Order of two Bloch levels at k = (1/2, 1/2, 1/2) in a face-centred orthorhombic lattice with space group Fddd

A particle in the infinite continuum has H = −∇² + V, with

V = −3 C₁ + 2 C₂
C₁ = sin(x + y) sin z + cos(x − y) cos z
C₂ = sin(x + y) sin 3z − cos(x − y) cos 3z

The coordinates are the phases bᵢ·r of the conventional cell's reciprocal basis, so ∇² = ∂x² + 0.75∂y² + 1.25∂z², with energies in units of ħ²b₁²/2m. Reciprocal vectors G = (h, j, l) have integer entries that are all even or all odd, and |G|² = h² + 0.75j² + 1.25l².

At Bloch vector k = (1/2, 1/2, 1/2), sector A is even under (x, y, z) → (−x, −y, −z). Sector B is odd under (−x, −y, −z). Bound their lowest levels, E_A and E_B, and Δ = E_B − E_A.

Bounds are rounded outwards (lower ones down, upper ones up), and each term in a sum's upper bound is rounded up. Percentages and bounds on Δ come from the printed numbers.

Term by term V ≥ −(3×2 + 2×2) = −10, and subdividing the cell proves V ≥ v = −5.2.

Sector A has symmetrized waves of kinetic energy 0.75, 2.25, 2.75, …, of which 16 are needed.

function | kinetic energy t | mean square
f₁ = cos(x/2 + y/2 + z/2) | 0.75 | 1/2
f₂ = cos(x/2 − 3y/2 + z/2) | 2.25 | 1/2
f₃ = cos(3x/2 − y/2 − z/2) | 2.75 | 1/2
f₄ = cos(x/2 + y/2 − 3z/2) | 3.25 | 1/2
f₅ = cos(3x/2 + 3y/2 − z/2) | 4.25 | 1/2
f₆ = cos(x/2 − 3y/2 − 3z/2) | 4.75 | 1/2
f₇ = cos(3x/2 − y/2 + 3z/2) | 5.25 | 1/2
f₈ = cos(3x/2 + 3y/2 + 3z/2) | 6.75 | 1/2
f₉ = cos(x/2 + y/2 + 5z/2) | 8.25 | 1/2
f₁₀ = cos(x/2 − 3y/2 + 5z/2) | 9.75 | 1/2
f₁₁ = cos(3x/2 − y/2 − 5z/2) | 10.25 | 1/2
f₁₂ = cos(3x/2 + 3y/2 − 5z/2) | 11.75 | 1/2
f₁₃ = cos(x/2 + y/2 − 7z/2) | 15.75 | 1/2
f₁₄ = cos(x/2 − 3y/2 − 7z/2) | 17.25 | 1/2
f₁₅ = cos(3x/2 − y/2 + 7z/2) | 17.75 | 1/2
f₁₆ = cos(3x/2 + 3y/2 + 7z/2) | 19.25 | 1/2

C₁f₁ = −(1/4) f₁ + (1/4) f₂ + (1/4) f₃ + (1/4) f₄ + (1/4) f₅ + (1/4) f₆ + (1/4) f₇ − (1/4) f₈
C₂f₁ = −(1/4) f₉ − (1/4) f₁₀ − (1/4) f₁₁ + (1/4) f₁₂ + (1/4) f₁₃ − (1/4) f₁₄ − (1/4) f₁₅ − (1/4) f₁₆
Vf₁ = 0.75 f₁ − 0.75 f₂ − 0.75 f₃ − 0.75 f₄ − 0.75 f₅ − 0.75 f₆ − 0.75 f₇ + 0.75 f₈ − 0.5 f₉ − 0.5 f₁₀ − 0.5 f₁₁ + 0.5 f₁₂ + 0.5 f₁₃ − 0.5 f₁₄ − 0.5 f₁₅ − 0.5 f₁₆

So f₁ has energy θ = 0.75 + 0.75 = 1.5, and squared couplings (after normalization) w₂ = 0.75² = 0.5625, w₃ = 0.75² = 0.5625, w₄ = 0.75² = 0.5625, w₅ = 0.75² = 0.5625, w₆ = 0.75² = 0.5625, w₇ = 0.75² = 0.5625, w₈ = 0.75² = 0.5625, w₉ = 0.5² = 0.25, w₁₀ = 0.5² = 0.25, w₁₁ = 0.5² = 0.25, w₁₂ = 0.5² = 0.25, w₁₃ = 0.5² = 0.25, w₁₄ = 0.5² = 0.25, w₁₅ = 0.5² = 0.25 and w₁₆ = 0.5² = 0.25. W = V − v is nonnegative with mean 5.95 in f₁, so Cauchy–Schwarz gives W ≥ |Wf₁⟩⟨Wf₁|/⟨f₁, Wf₁⟩ (Aronszajn). This rank-one term lifts the lowest level of −∇² + v from −4.45 to at least E, for any E between that and the next level, −2.95, at which Σ w/(t + v − E) ≤ 5.95²/(E + 4.45) − 5.95. At E = −2.99 the left side is 0.5625/0.04 + 0.5625/0.54 + 0.5625/1.04 + 0.5625/2.04 + 0.5625/2.54 + 0.5625/3.04 + 0.5625/4.54 + 0.25/6.04 + 0.25/7.54 + 0.25/8.04 + 0.25/9.54 + 0.25/13.54 + 0.25/15.04 + 0.25/15.54 + 0.25/17.04 ≤ 14.063 + 1.042 + 0.541 + 0.276 + 0.222 + 0.186 + 0.124 + 0.042 + 0.034 + 0.032 + 0.027 + 0.019 + 0.017 + 0.017 + 0.015 = 16.657 and the right is at least 18.298, so E_A ≥ −2.99. V averages 0 in f₂, so f₁ + u f₂ has energy (1.5 − 1.5 u + 2.25 u²)/(1 + u²), and u = 0.62 gives E_A ≤ 1.04.

Sector B starts at t = 0.75, 2.25, 2.75, …, of which 16 are needed.

function | t | mean square
g₁ = sin(x/2 + y/2 + z/2) | 0.75 | 1/2
g₂ = sin(x/2 − 3y/2 + z/2) | 2.25 | 1/2
g₃ = sin(3x/2 − y/2 − z/2) | 2.75 | 1/2
g₄ = sin(x/2 + y/2 − 3z/2) | 3.25 | 1/2
g₅ = sin(3x/2 + 3y/2 − z/2) | 4.25 | 1/2
g₆ = sin(x/2 − 3y/2 − 3z/2) | 4.75 | 1/2
g₇ = sin(3x/2 − y/2 + 3z/2) | 5.25 | 1/2
g₈ = sin(3x/2 + 3y/2 + 3z/2) | 6.75 | 1/2
g₉ = sin(x/2 + y/2 + 5z/2) | 8.25 | 1/2
g₁₀ = sin(x/2 − 3y/2 + 5z/2) | 9.75 | 1/2
g₁₁ = sin(3x/2 − y/2 − 5z/2) | 10.25 | 1/2
g₁₂ = sin(3x/2 + 3y/2 − 5z/2) | 11.75 | 1/2
g₁₃ = sin(x/2 + y/2 − 7z/2) | 15.75 | 1/2
g₁₄ = sin(x/2 − 3y/2 − 7z/2) | 17.25 | 1/2
g₁₅ = sin(3x/2 − y/2 + 7z/2) | 17.75 | 1/2
g₁₆ = sin(3x/2 + 3y/2 + 7z/2) | 19.25 | 1/2

C₁g₁ = (1/4) g₁ − (1/4) g₂ + (1/4) g₃ − (1/4) g₄ + (1/4) g₅ − (1/4) g₆ + (1/4) g₇ − (1/4) g₈
C₂g₁ = (1/4) g₉ + (1/4) g₁₀ − (1/4) g₁₁ + (1/4) g₁₂ − (1/4) g₁₃ + (1/4) g₁₄ − (1/4) g₁₅ − (1/4) g₁₆
Vg₁ = −0.75 g₁ + 0.75 g₂ − 0.75 g₃ + 0.75 g₄ − 0.75 g₅ + 0.75 g₆ − 0.75 g₇ + 0.75 g₈ + 0.5 g₉ + 0.5 g₁₀ − 0.5 g₁₁ + 0.5 g₁₂ − 0.5 g₁₃ + 0.5 g₁₄ − 0.5 g₁₅ − 0.5 g₁₆

Here θ = 0.75 − 0.75 = 0, and w₂ = 0.75² = 0.5625, w₃ = 0.75² = 0.5625, w₄ = 0.75² = 0.5625, w₅ = 0.75² = 0.5625, w₆ = 0.75² = 0.5625, w₇ = 0.75² = 0.5625, w₈ = 0.75² = 0.5625, w₉ = 0.5² = 0.25, w₁₀ = 0.5² = 0.25, w₁₁ = 0.5² = 0.25, w₁₂ = 0.5² = 0.25, w₁₃ = 0.5² = 0.25, w₁₄ = 0.5² = 0.25, w₁₅ = 0.5² = 0.25 and w₁₆ = 0.5² = 0.25. Now W has mean 4.45, and E = −3.04 lies between −4.45 and −2.95. The sum is 0.5625/0.09 + 0.5625/0.59 + 0.5625/1.09 + 0.5625/2.09 + 0.5625/2.59 + 0.5625/3.09 + 0.5625/4.59 + 0.25/6.09 + 0.25/7.59 + 0.25/8.09 + 0.25/9.59 + 0.25/13.59 + 0.25/15.09 + 0.25/15.59 + 0.25/17.09 ≤ 6.250 + 0.954 + 0.517 + 0.270 + 0.218 + 0.183 + 0.123 + 0.042 + 0.033 + 0.031 + 0.027 + 0.019 + 0.017 + 0.017 + 0.015 = 8.716, against 4.45²/1.41 − 4.45 ≥ 9.594, so E_B ≥ −3.04. V averages 0 in g₂, so g₁ + u g₂ has energy (1.5 u + 2.25 u²)/(1 + u²), and u = −0.3 gives E_B ≤ −0.22.

So far −4.08 ≤ Δ ≤ 2.77, which leaves the order open. Now let P project on a sector's n functions of least kinetic energy, listed above or not. Ritz's upper bound ignores the rest. Schur's lower bound keeps the couplings to them, but lowers V to −5.2 among them. Aronszajn's lowers W = V + 5.2 ≥ 0 to WP(PWP)⁻¹PW, and also bounds the second level, which Temple's inequality needs.

sector | n | Ritz (upper) | Schur | Aronszajn | Temple | (upper − best lower)/splitting | time
A | 1 | 1.50 | −3.18 | −2.99 | no bound | 648% | 5 ms
A | 3 | 0.55 | −2.63 | −2.16 | no bound | 391% | 5 ms
A | 8 | 0.02 | −0.61 | −0.49 | −3.97 | 74% | 6 ms
A | 18 | −0.15 | −0.33 | −0.32 | −1.46 | 25% | 7 ms
A | 40 | −0.230 | −0.291 | −0.287 | −0.803 | 8.2% | 14 ms
A | 89 | −0.2754 | −0.2769 | −0.2769 | −0.3030 | 0.22% | 32 ms
A | 196 | −0.27658 | −0.27671 | −0.27671 | −0.28044 | 0.019% | 0.1 s
B | 1 | 0.00 | −3.35 | −3.04 | no bound | 439% | 5 ms
B | 3 | −0.31 | −2.44 | −2.12 | no bound | 261% | 6 ms
B | 8 | −0.71 | −1.20 | −1.13 | −3.06 | 61% | 4 ms
B | 18 | −0.83 | −1.02 | −1.01 | −2.01 | 26% | 7 ms
B | 40 | −0.940 | −0.978 | −0.976 | −1.279 | 5.2% | 10 ms
B | 89 | −0.96870 | −0.96961 | −0.96958 | −0.98615 | 0.13% | 29 ms
B | 196 | −0.96937 | −0.96951 | −0.96950 | −0.97305 | 0.019% | 0.1 s

Hence −0.69292 ≤ Δ ≤ −0.69266, and B is lower. Among all the levels at this k (uncertified), E_A is band 2 and E_B is band 1.

First-order perturbation theory gives Δ = −1.5. Second order gives 1.5 − 0.5625/1.5 − 0.5625/2 − 0.5625/2.5 − 0.5625/3.5 − 0.5625/4 − 0.5625/4.5 − 0.5625/6 − 0.25/7.5 − 0.25/9 − 0.25/9.5 − 0.25/11 − 0.25/15 − 0.25/16.5 − 0.25/17 − 0.25/18.5 ≈ −0.072 for A, which is provably too high, by about 30% of |Δ|. For B it gives 0 − 0.5625/1.5 − 0.5625/2 − 0.5625/2.5 − 0.5625/3.5 − 0.5625/4 − 0.5625/4.5 − 0.5625/6 − 0.25/7.5 − 0.25/9 − 0.25/9.5 − 0.25/11 − 0.25/15 − 0.25/16.5 − 0.25/17 − 0.25/18.5 ≈ −1.572, which is provably too low, by about 87% of |Δ|.

Against E_A ≈ −0.277, at n = 8 the Ritz value, 0.019, is 0.296 too high and the Schur bound, −0.603, is 0.326 too low. The omitted part of the state has mean kinetic energy 10 and mean potential −0.8 (uncertified), where the bound assumes −5.2. Giving every omitted function the least of their kinetic energies, 6.75, makes the Schur bound −1.189, which multiplies its error by 2.8. Using the floor −10 instead makes the Schur bound −3.506, which multiplies its error by 9.9.